Three electrons on a sphere

Three electrons move on a continuous sphere of radius R = 0.5 bohr. In units of R and ħ²/mR², and with angular momenta l, H = Σ½lᵢ² + ΣV over three pairs, with V = 0.5/r along the chord r. E is the lowest level of symmetry ²D°.

Bounds are rounded outwards (lower ones down, upper ones up); a tiny safety margin can shift even round values. Gaps come from the printed numbers.

Shells l = 0, 1, 2, 3, … have energies 0, 1, 3, 6, … This symmetry first occurs in the configuration p³, and has 1, 2, 3, 2, 2, 4, 3, … multiplets at kinetic energies 3, 4, 7, 8, 9, 12, 13, … So r ≤ 2 gives E ≥ 3 + 3 × 0.25 = 3.75.

In Legendre polynomials 1/r = ΣPₖ and r = 4/3 − (4/5)P₁ − (4/21)P₂ − (4/45)P₃ − … By exchange symmetry and angular momentum J, that state and the first of some other symmetries have these numbers of pairs.
pair | J | ⟨1/r⟩ = ⟨P₀⟩ + ⟨P₁⟩ + … | ⟨r⟩ | ²D° | ⁴S° | ²Dᵉ | ⁴D°
sp, antisymmetric | 1 | 1 − 1/3 = 2/3 | 8/5 | 0 | 0 | 3/2 | 1
sp, symmetric | 1 | 1 + 1/3 = 4/3 | 16/15 | 0 | 0 | 1/2 | 0
sd, antisymmetric | 2 | 1 + 0 − 1/5 = 4/5 | 48/35 | 0 | 0 | 0 | 1
p², antisymmetric | 1 | 1 + 0 − 1/5 = 4/5 | 48/35 | 3/2 | 3 | 0 | 0
p², symmetric | 2 | 1 + 0 + 1/25 = 26/25 | 232/175 | 3/2 | 0 | 1 | 0
pd, antisymmetric | 2 | 1 + 1/5 − 1/5 − 3/35 = 32/35 | 128/105 | 0 | 0 | 0 | 1
For ²D°, first order is 3 + 0.5 × (1.2000 + 1.5600), so E ≤ 4.381. Bazley's V ≥ Π(ΠV⁻¹Π)⁻¹Π, with Π projecting on this configuration, puts 1/⟨r⟩ for ⟨1/r⟩, giving 3 + 0.5 × (1.0938 + 1.1315) ≈ 4.113, but the untouched levels start at 4, so only that much is proved.

Projecting V + c on all products under a kinetic cut leaves the others above cut − 3c. For example 1/(V + 13.5) ≈ 0.0715 − 0.00228P₁ − 0.00209P₂ − 0.00194P₃ − … Against Rayleigh–Ritz there, relative to the Coulomb shift 1.27:
cut | multiplets | c | lower | upper | gap | time
7 | 3 | 0.9 | 4.214 | 4.291 | 6.1% | 20 ms
12 | 10 | 2.5 | 4.249 | 4.276 | 2.1% | 40 ms
19 | 25 | 4.9 | 4.258 | 4.273 | 1.2% | 80 ms
28 | 53 | 7.9 | 4.2618 | 4.2711 | 0.73% | 0.30 s
45 | 113 | 13.5 | 4.2646 | 4.2702 | 0.44% | 2.5 s
At the last cut c = 0 would give 4.2546. Altogether 4.2646 ≤ E ≤ 4.2702. In the trial state's main configurations, the projected (and trial) state has weight 0.936 (0.932) in p³, 0.060 (0.064) in spd and 0.002 (0.002) in pd², and its pairs average P₁ ≈ −0.120 (−0.123), P₂ ≈ −0.085 (−0.085) and P₃ ≈ 0.001 (0.0005).

The same method encloses those other symmetries' lowest levels.
symmetry | first in | first order | lowest level | against E
⁴S° | p³ | 3 + 0.5 × (2.4000) ≈ 4.200 | [4.18635, 4.18661] | 0.07799 to 0.08385 below
²Dᵉ | sp² | 2 + 0.5 × (1.0000 + 0.6667 + 1.0400) ≈ 3.353 | [3.264, 3.277] | 0.9876 to 1.0062 below
⁴D° | spd | 4 + 0.5 × (0.6667 + 0.8000 + 0.9143) ≈ 5.191 | [5.17785, 5.17820] | 0.90765 to 0.91360 above